Order of two Bloch levels at Γ in a tetragonal lattice with space group P4₂/mbc

A particle in the infinite continuum has H = −∇² + V, with

V = 0.6 C₁ − 0.2 C₂ + 0.2 C₃
C₁ = cos x cos y
C₂ = cos 2x cos z − cos 2y cos z
C₃ = sin 2x sin y − sin x sin 2y

The coordinates are the phases bᵢ·r of the cell's reciprocal basis, so ∇² = ∂x² + ∂y² + 0.25∂z², with energies in units of ħ²b₁²/2m. Reciprocal vectors G = (h, j, l) have integer entries, and |G|² = h² + j² + 0.25l².

At Bloch vector k = (0, 0, 0), sector A is even under (x, y, z) → (−x + π, y + π, z) and (−y + π, −x + π, −z + π), and odd under (x, y, −z). Sector B is even under (−x + π, y + π, z) and (x, y, −z), and odd under (y + π, x + π, z + π). Bound their lowest levels, E_A and E_B, and Δ = E_B − E_A.

Bounds are rounded outwards (lower ones down, upper ones up). Percentages, and bounds on Δ for this V, come from the printed numbers.

Term by term V ≥ −(0.6×1 + 0.2×2 + 0.2×2) = −1.4, and subdividing the cell proves V ≥ v = −0.717.

Sector A has symmetrized waves of kinetic energy 0.25, 2.25, 2.25, …, of which eight are needed.

function | kinetic energy t | mean square
f₁ = sin z | 0.25 | 1/2
f₂ = cos x cos y sin z | 2.25 | 1/8
f₃ = cos 2x sin z + cos 2y sin z | 4.25 | 1/2
f₄ = cos 2x sin 2z − cos 2y sin 2z | 5 | 1/2
f₅ = sin 2x sin y sin z − sin x sin 2y sin z | 5.25 | 1/4
f₆ = cos 2x cos 2y sin z | 8.25 | 1/8
f₇ = cos 3x cos y sin 2z − cos x cos 3y sin 2z | 11 | 1/4
f₈ = sin 3x sin 2y sin z − sin 2x sin 3y sin z | 13.25 | 1/4

C₁f₁ = f₂
C₂f₁ = (1/2) f₄
C₃f₁ = f₅
Vf₁ = 0.6 f₂ − 0.1 f₄ + 0.2 f₅
C₁f₂ = (1/4) f₁ + (1/4) f₃ + (1/4) f₆
C₂f₂ = (1/4) f₇
C₃f₂ = −(1/4) f₅ + (1/4) f₈
Vf₂ = 0.15 f₁ + 0.15 f₃ − 0.05 f₅ + 0.15 f₆ − 0.05 f₇ + 0.05 f₈

So f₁ has energy θ = 0.25, and squared couplings (after normalization) w₂ = 0.6²/4 = 0.09, w₄ = 0.1² = 0.01 and w₅ = 0.2²/2 = 0.02. Orthogonal to f₁ and f₂, H ≥ t + v ≥ 2.25 − 0.717 = 1.533. So E = 0.1976 is a lower bound if the Schur complement of H − E on f₁ and f₂ is nonnegative. Each other function lowers that by at most the product of its couplings over t + v − E, which leaves 1/2 × [[a, b], [b, c]], with
a = 0.0524 − 0.01/4.0854 − 0.02/4.3354 ≥ 0.04533
c = 0.5131 − 0.0225/3.3354 − 0.00125/4.3354 − 0.005625/7.3354 − 0.00125/10.0854 − 0.00125/12.3354 ≥ 0.50507
|b| = |0.15 + 0.005/4.3354| ≤ 0.15116
As a > 0 and ac ≥ b², E_A ≥ 0.1976. From above, f₁ + u f₂ has energy (0.25 + 0.3 u + 0.5625 u²)/(1 + 0.25 u²), and u = −0.29 gives E_A ≤ 0.2060.

Sector B starts at t = 0.25, 2.25, 2.25, …, of which ten are needed.

function | t | mean square
g₁ = cos z | 0.25 | 1/2
g₂ = cos x cos y cos z | 2.25 | 1/8
g₃ = cos 2x − cos 2y | 4 | 1
g₄ = cos 2x cos z + cos 2y cos z | 4.25 | 1/2
g₅ = cos 2x cos 2z − cos 2y cos 2z | 5 | 1/2
g₆ = sin 2x sin y cos z − sin x sin 2y cos z | 5.25 | 1/4
g₇ = cos 2x cos 2y cos z | 8.25 | 1/8
g₈ = cos 3x cos y − cos x cos 3y | 10 | 1/2
g₉ = cos 3x cos y cos 2z − cos x cos 3y cos 2z | 11 | 1/4
g₁₀ = sin 3x sin 2y cos z − sin 2x sin 3y cos z | 13.25 | 1/4

C₁g₁ = g₂
C₂g₁ = (1/2) g₃ + (1/2) g₅
C₃g₁ = g₆
Vg₁ = 0.6 g₂ − 0.1 g₃ − 0.1 g₅ + 0.2 g₆
C₁g₂ = (1/4) g₁ + (1/4) g₄ + (1/4) g₇
C₂g₂ = (1/4) g₈ + (1/4) g₉
C₃g₂ = −(1/4) g₆ + (1/4) g₁₀
Vg₂ = 0.15 g₁ + 0.15 g₄ − 0.05 g₆ + 0.15 g₇ − 0.05 g₈ − 0.05 g₉ + 0.05 g₁₀

Here θ = 0.25, and w₂ = 0.6²/4 = 0.09, w₃ = 0.1²×2 = 0.02, w₅ = 0.1² = 0.01 and w₆ = 0.2²/2 = 0.02. Keeping g₁ and g₂, with E = 0.1913 below 2.25 − 0.717:
a = 0.0587 − 0.02/3.0917 − 0.01/4.0917 − 0.02/4.3417 ≥ 0.04518
c = 0.514675 − 0.0225/3.3417 − 0.00125/4.3417 − 0.005625/7.3417 − 0.0025/9.0917 − 0.00125/10.0917 − 0.00125/12.3417 ≥ 0.50638
|b| = |0.15 + 0.005/4.3417| ≤ 0.15116
As a > 0 and ac ≥ b², E_B ≥ 0.1913. From above, g₁ + u g₂ has energy (0.25 + 0.3 u + 0.5625 u²)/(1 + 0.25 u²), and u = −0.29 gives E_B ≤ 0.2060.

So far −0.0147 ≤ Δ ≤ 0.0084, which leaves the order open. Now let P project on a sector's n functions of least kinetic energy, listed above or not. Ritz's upper bound ignores the rest. Schur's lower bound keeps the couplings to them, but lowers V to −0.717 among them. Aronszajn's lowers W = V + 0.717 ≥ 0 to WP(PWP)⁻¹PW, and also bounds the second level, which Temple's inequality needs.

sector | n | Ritz (upper) | Schur | Aronszajn | Temple | (upper − best lower)/splitting | time
A | 1 | 0.250 | 0.176 | 0.183 | 0.156 | 1296% | 5 ms
A | 3 | 0.2060 | 0.1976 | 0.1979 | 0.1882 | 157% | 5 ms
A | 7 | 0.198895 | 0.198793 | 0.198794 | 0.198439 | 2.0% | 5 ms
A | 18 | 0.198843 | 0.198798 | 0.198799 | 0.198594 | 0.85% | 6 ms
A | 40 | 0.19880114 | 0.19880100 | 0.19880100 | 0.19879984 | 0.0027% | 9 ms
B | 1 | 0.250 | 0.170 | 0.178 | 0.140 | 1393% | 5 ms
B | 3 | 0.206 | 0.191 | 0.191 | 0.178 | 290% | 5 ms
B | 8 | 0.1984 | 0.1930 | 0.1931 | 0.1865 | 103% | 6 ms
B | 18 | 0.193677 | 0.193628 | 0.193629 | 0.193403 | 0.93% | 6 ms
B | 41 | 0.1936323 | 0.1936311 | 0.1936311 | 0.1936229 | 0.023% | 10 ms
B | 91 | 0.19363121 | 0.19363120 | 0.19363120 | 0.19363118 | 0.00019% | 22 ms

Hence −0.00516994 ≤ Δ ≤ −0.00516979, and B is lower. Among all the levels at this k (uncertified), E_A is band 3 and E_B is band 2.

First-order perturbation theory gives Δ = 0, missing the splitting. Second order gives 0.25 − 0.09/2 − 0.01/4.75 − 0.02/5 ≈ 0.198895 for A, which is provably too high, by about 1.8% of |Δ|. For B it gives 0.25 − 0.09/2 − 0.02/3.75 − 0.01/4.75 − 0.02/5 ≈ 0.193561, which is provably too low, by about 1.4% of |Δ|.

With λV in place of V, the two unrounded second-order sums predict Δ ≈ −0.005333 λ².

λ | predicted | certified Δ
−1 | −0.00533 | [−0.00518, −0.00517]
0.25 | −0.000333 | [−0.000333, −0.000332]
0.5 | −0.00133 | [−0.00133, −0.00132]
1 | −0.00533 | [−0.00517, −0.00516]
2 | −0.0213 | [−0.0190, −0.0189]
4 | −0.0853 | [−0.0594, −0.0593]